Ising model on the honeycomb lattice, with J₁, J₂, J₃ and J₄

The infinite honeycomb lattice consists of the integer points (x, y) with x − y not divisible by 3, with metric R² = x² + xy + y². Each site has a spin σ = ±1, and H = Σ J σᵢσⱼ, counting each pair once, with couplings labelled by symmetry class.

class | R² | example | pairs per site
1 | 1 | (1,0) to (0,1) | 3/2
2 | 3 | (2,0) to (0,1) | 3
3 | 4 | (−1,0) to (1,0) | 3/2
4 | 7 | (−2,0) to (0,1) | 3

Bound the ground-state energy per site, E₀, for (J₁, J₂, J₃, J₄) = (−4, 2, 1, 2), (−6, 1, 1, 2), (−4, 1, −1, 1) and (3, 1, 1, −1).

With spatial averages C = ⟨σᵢσⱼ⟩, the energy per site is E = (3/2)J₁C₁ + 3J₂C₂ + (3/2)J₃C₃ + 3J₄C₄. An inequality that holds in every state of a small cluster can be averaged over all the cluster's symmetry images. That makes it a linear constraint on these moments in any configuration, periodic or not. Below, a, b, c, … are the values on a cluster's sites, in order, and brackets give the classes of their pairs. Each step adds a constraint that the last optimum violates, and minimizes E again. The steps were picked from a wider search, with the final certificate known.

For (−4, 2, 1, 2), E = −6C₁ + 6C₂ + (3/2)C₃ + 6C₄. Term by term, E ≥ −39/2 at the moments (C₁, C₂, C₃, C₄) = (1, −1, −1, −1).
On the triangle a (1,0), b (2,0), c (0,1) [ab, ac in class 1; bc in 2], ⟨(b+c−a)²⟩ = 3 − 4C₁ + 2C₂ ≥ 1, as the sum is odd, so L₁ = 1 − 2C₁ + C₂ ≥ 0. It was −2 at the last optimum; now linear programming gives E ≥ −27/2 at (0, −1, −1, −1).
On the triangle a (1,0), b (3,1), c (0,2) [ac in 2; ab, bc in 4], (a+b+c)² ≥ 1 gives L₂ = 1 + C₂ + 2C₄ ≥ 0. It was −2; now E ≥ −15/2 at (1, 1, −1, −1).
On (−1,0), (1,0), (0,1) [bc in 1; ac in 2; ab in 3], (a+b−c)² ≥ 1 gives L₃ = 1 − C₁ − C₂ + C₃ ≥ 0. It was −2, but (1/3, −1/3, −1, −1/3) still reaches −15/2.
On (−1,0), (1,0), (0,2) [bc in 2; ab in 3; ac in 4], (a+b+c)² ≥ 1 gives L₄ = 1 + C₂ + C₃ + C₄ ≥ 0. It was −2/3; now E ≥ −27/4 at (1/2, 0, −1/2, −1/2).
On a (1,−1), b (1,0), c (2,0), d (−1,1), e (0,2) [ab, bc in 1; ac, bd, be, de in 2; ad, ce in 3; ae, cd in 4], ⟨(a−b+c+d+e)²⟩ = 5 − 4C₁ + 4C₃ + 4C₄ ≥ 1, so L₅ = 1 − C₁ + C₃ + C₄ ≥ 0. It was −1/2; now E ≥ −13/2 at (1/3, −1/3, −1/3, −1/3).
The certificate is E + 13/2 = (11/4)L₁ + (9/4)L₂ + L₄ + (1/2)L₅, in which no term is negative. From above, a search of periodic cells suggests σ = −1 only where y ≡ 0, 1 mod 4 (8-site cell). Per cell 4 of 12, 16 of 24, 8 of 12 and 16 of 24 pairs are antiparallel, which matches the optimum, so E₀ = −13/2.
Relative to the ordering energy (a uniformly random configuration’s energy minus this one’s), 13/2, the gap went 200%, 108%, 15%, 15%, 3.8%, 0, and dropping one constraint reopens it to 85% (L₁), 62% (L₂), 15% (L₄) or 3.8% (L₅). For general couplings the multipliers are (4J₂ − 2J₁ − J₃ − 2J₄)/4 on L₁, (6J₄ − 3J₃)/4 on L₂, (J₁ + 4J₂ + 2J₃ − 2J₄)/2 on L₄ and (J₃ + 2J₄ − J₁ − 4J₂)/2 on L₅. Varying J₃ alone, the proof holds for 0 ≤ J₃ ≤ 4. Below 0 the structure is beaten by σ = +1 only where 4x − y ≡ 1, 2, 5, 7, 10, 11 mod 21 (14-site √7×√7 cell), with moments (3/7, −1/7, −1/7, −3/7). Above 4 it is beaten by σ = −1 only where x − y ≡ 1, 2 mod 6 (4-site cell), with moments (1/3, −1/3, −1, 1/3).

For (−6, 1, 1, 2), E = −9C₁ + 3C₂ + (3/2)C₃ + 6C₄. With L₁ to L₅, E ≥ −21/2 at (1, 1, 1, −1).
On (0,−1), (1,0), (2,0) [bc in 1; ab in 2; ac in 4], (a−b+c)² ≥ 1 gives L₆ = 1 − C₁ − C₂ + C₄ ≥ 0. It was −2; now E ≥ −15/2 at (1/2, 0, 0, −1/2).
On a (1,0), b (2,0), c (0,1), d (3,1), e (0,2) [ab, ac, ce in 1; ae, bc, bd in 2; be in 3; ad, de in 4; cd in a further class 5, with R² = 9], ⟨(a−b−c+d+e)²⟩ = 5 − 6C₁ + 2C₂ − 2C₃ + 4C₄ − 2C₅ ≥ 1, so 2 − 3C₁ + C₂ − C₃ + 2C₄ − C₅ ≥ 0. On a (1,−1), b (−1,0), c (1,0), d (2,0), e (0,2) [ac, cd in 1; ab, ad, ce in 2; bc, de in 3; ae, be in 4; bd in 5], ⟨(a+b−c+d+e)²⟩ = 5 − 4C₁ + 2C₂ + 4C₄ + 2C₅ ≥ 1, so 2 − 2C₁ + C₂ + 2C₄ + C₅ ≥ 0. Adding these two cancels C₅ and leaves L₇ = 4 − 5C₁ + 2C₂ − C₃ + 4C₄ ≥ 0. It was −1/2; now E ≥ −99/14 at (3/7, −1/7, −1/7, −3/7).
The certificate is E + 99/14 = (33/28)L₁ + (3/28)L₂ + (33/14)L₅ + (6/7)L₇. Take σ = +1 only where 4x − y ≡ 1, 2, 5, 7, 10, 11 mod 21 (14-site √7×√7 cell). Per cell 6 of 21, 24 of 42, 12 of 21 and 30 of 42 pairs are antiparallel, which matches the optimum, so E₀ = −99/14.
Relative to the ordering energy, 99/14, the gap went 48%, 6.1%, 0, and dropping one constraint reopens it to 32% (L₁), 0.40% (L₂), 17% (L₅) or 6.1% (L₇). The simpler choice of σ = −1 only where y ≡ 0, 1 mod 4 (8-site cell) has moments (1/3, −1/3, −1/3, −1/3), so the certificate's nonzero term is L₇ = 2/3, and it lies (6/7)·(2/3) = 4/7 above the lower bound.

For (−4, 1, −1, 1), E = −6C₁ + 3C₂ − (3/2)C₃ + 3C₄. With L₁ to L₇, E ≥ −51/10 at (1/5, −3/5, 1, −1/5).
On the sites of L₃, (a−b+c)² ≥ 1 gives L₈ = 1 − C₁ + C₂ − C₃ ≥ 0. It was −4/5; now E ≥ −9/2 at (3/5, 1/5, 3/5, −1/5).
On a (1,0), b (2,0), c (0,1), d (2,1), e (0,2) [ab, ac, bd, ce in 1; ad, ae, bc, de in 2; be, cd in 3], ⟨(a−b−c+d+e)²⟩ = 5 − 8C₁ + 8C₂ − 4C₃ ≥ 1, so L₉ = 1 − 2C₁ + 2C₂ − C₃ ≥ 0. It was −2/5; now E ≥ −25/6 at (5/9, 1/9, 1/9, −1/3).
The certificate is E + 25/6 = (1/3)L₁ + (1/3)L₆ + (2/3)L₇ + (5/6)L₉. Take σ = −1 only where x + y ≡ 0, 1, 2 mod 6 (12-site cell). Per cell 4 of 18, 16 of 36, 8 of 18 and 24 of 36 pairs are antiparallel, which matches the optimum, so E₀ = −25/6.
Relative to the ordering energy, 25/6, the gap went 22%, 8.0%, 0, and dropping one constraint reopens it to 1.5% (L₁), 8.0% (L₆), 8.0% (L₇) or 8.0% (L₉). For general couplings the multipliers are (J₂ + 5J₃ − 2J₁ − 3J₄)/3 on L₁, (−2J₁ − 8J₂ − 4J₃ − 3J₄)/3 on L₆, (J₁ + 4J₂ + 2J₃ + 6J₄)/6 on L₇ and (−J₁ − 4J₂ − 11J₃ − 6J₄)/6 on L₉. Varying J₃ alone, the proof holds for −6/5 ≤ J₃ ≤ −3/4. Above −3/4 the structure is beaten by σ = +1 only where 4x − y ≡ 1, 2, 5, 7, 10, 11 mod 21 (14-site √7×√7 cell), with moments (3/7, −1/7, −1/7, −3/7).

For (3, 1, 1, −1), E = (9/2)C₁ + 3C₂ + (3/2)C₃ − 3C₄. With L₁ to L₉, E ≥ −12 at (−1, −1, −1, 1).
On the sites of L₁, (a+b+c)² ≥ 1 gives L₁₀ = 1 + 2C₁ + C₂ ≥ 0. It was −2; now E ≥ −15/2 at (0, −1, −1, 1).
On the sites of L₂, (a−b+c)² ≥ 1 gives L₁₁ = 1 + C₂ − 2C₄ ≥ 0. It was −2; now E ≥ −6 at (−1, 1, −1, 1).
On the sites of L₆, (b+c−a)² ≥ 1 gives L₁₂ = 1 + C₁ − C₂ − C₄ ≥ 0. It was −2; now E ≥ −21/4 at (−1/2, 0, −1, 1/2).
On the sites of L₃, (a+b+c)² ≥ 1 gives L₁₃ = 1 + C₁ + C₂ + C₃ ≥ 0. It was −1/2; now E ≥ −9/2 at (−1/2, 0, −1/2, 1/2).
On a (0,−1), b (1,−1), c (−1,0), d (1,0), e (2,0), f (−1,1), g (0,1), k (0,2), add these lines, whose means follow the arrows:
  3(bd + fg) + 2(ab + ac + cf + dg) → 14C₁
  3(af + bc) + 2(ad + bg + cg + df) − 2(dk + eg) → 10C₂
  3(ag + cd) + 2bf − 2ek → 6C₃
  −2(ae + bk + ck + ef) → −8C₄
Over 2⁸ states the least sum is −10, so L₁₄ = 5 + 7C₁ + 5C₂ + 3C₃ − 4C₄ ≥ 0. It was −2; now E ≥ −7/2 at (−1/2, 0, 1/6, 1/2).
On a (1,0), b (0,1), c (2,1), d (3,1), e (0,2) [ab, be, cd in 1; ac, ae, ce in 2; bc in 3; ad, de in 4; bd in 5], ⟨(a+b−c−d+e)²⟩ = 5 + 6C₁ − 2C₂ − 2C₃ − 4C₄ − 2C₅ ≥ 1, so 2 + 3C₁ − C₂ − C₃ − 2C₄ − C₅ ≥ 0. On a (1,−1), b (−1,0), c (1,0), d (2,0), e (0,2) [ac, cd in 1; ab, ad, ce in 2; bc, de in 3; ae, be in 4; bd in 5], ⟨(a+b+c+d−e)²⟩ = 5 + 4C₁ + 2C₂ − 4C₄ + 2C₅ ≥ 1, so 2 + 2C₁ + C₂ − 2C₄ + C₅ ≥ 0. Adding these two cancels C₅ and leaves L₁₅ = 4 + 5C₁ − C₃ − 4C₄ ≥ 0. It was −2/3; now E ≥ −24/7 at (−3/7, −1/7, 1/7, 3/7).
The certificate is E + 24/7 = (3/28)L₁₀ + (3/14)L₁₁ + (15/28)L₁₄ + (3/28)L₁₅. Take σ = −1 only where 4x − y ≡ 1, 2, 8, 10, 13, 16, 20 mod 21 (14-site √7×√7 cell). Per cell 15 of 21, 24 of 42, 9 of 21 and 12 of 42 pairs are antiparallel, which matches the optimum, so E₀ = −24/7.
Relative to the ordering energy, 24/7, the gap went 250%, 119%, 75%, 53%, 31%, 2.1%, 0, and dropping one constraint reopens it to 1.9% (L₁₀), 6.3% (L₁₁), 31% (L₁₄) or 2.1% (L₁₅). As C₁ = −3/7 + (3/28)L₁₀ − (2/7)L₁₁ + (1/28)L₁₄ + (3/28)L₁₅, any configuration within ε of E₀ has −3/7 − (4/3)ε ≤ C₁ ≤ −3/7 + ε.

The searches whose results were kept took 0.3 s, with candidate clusters and inequalities already listed.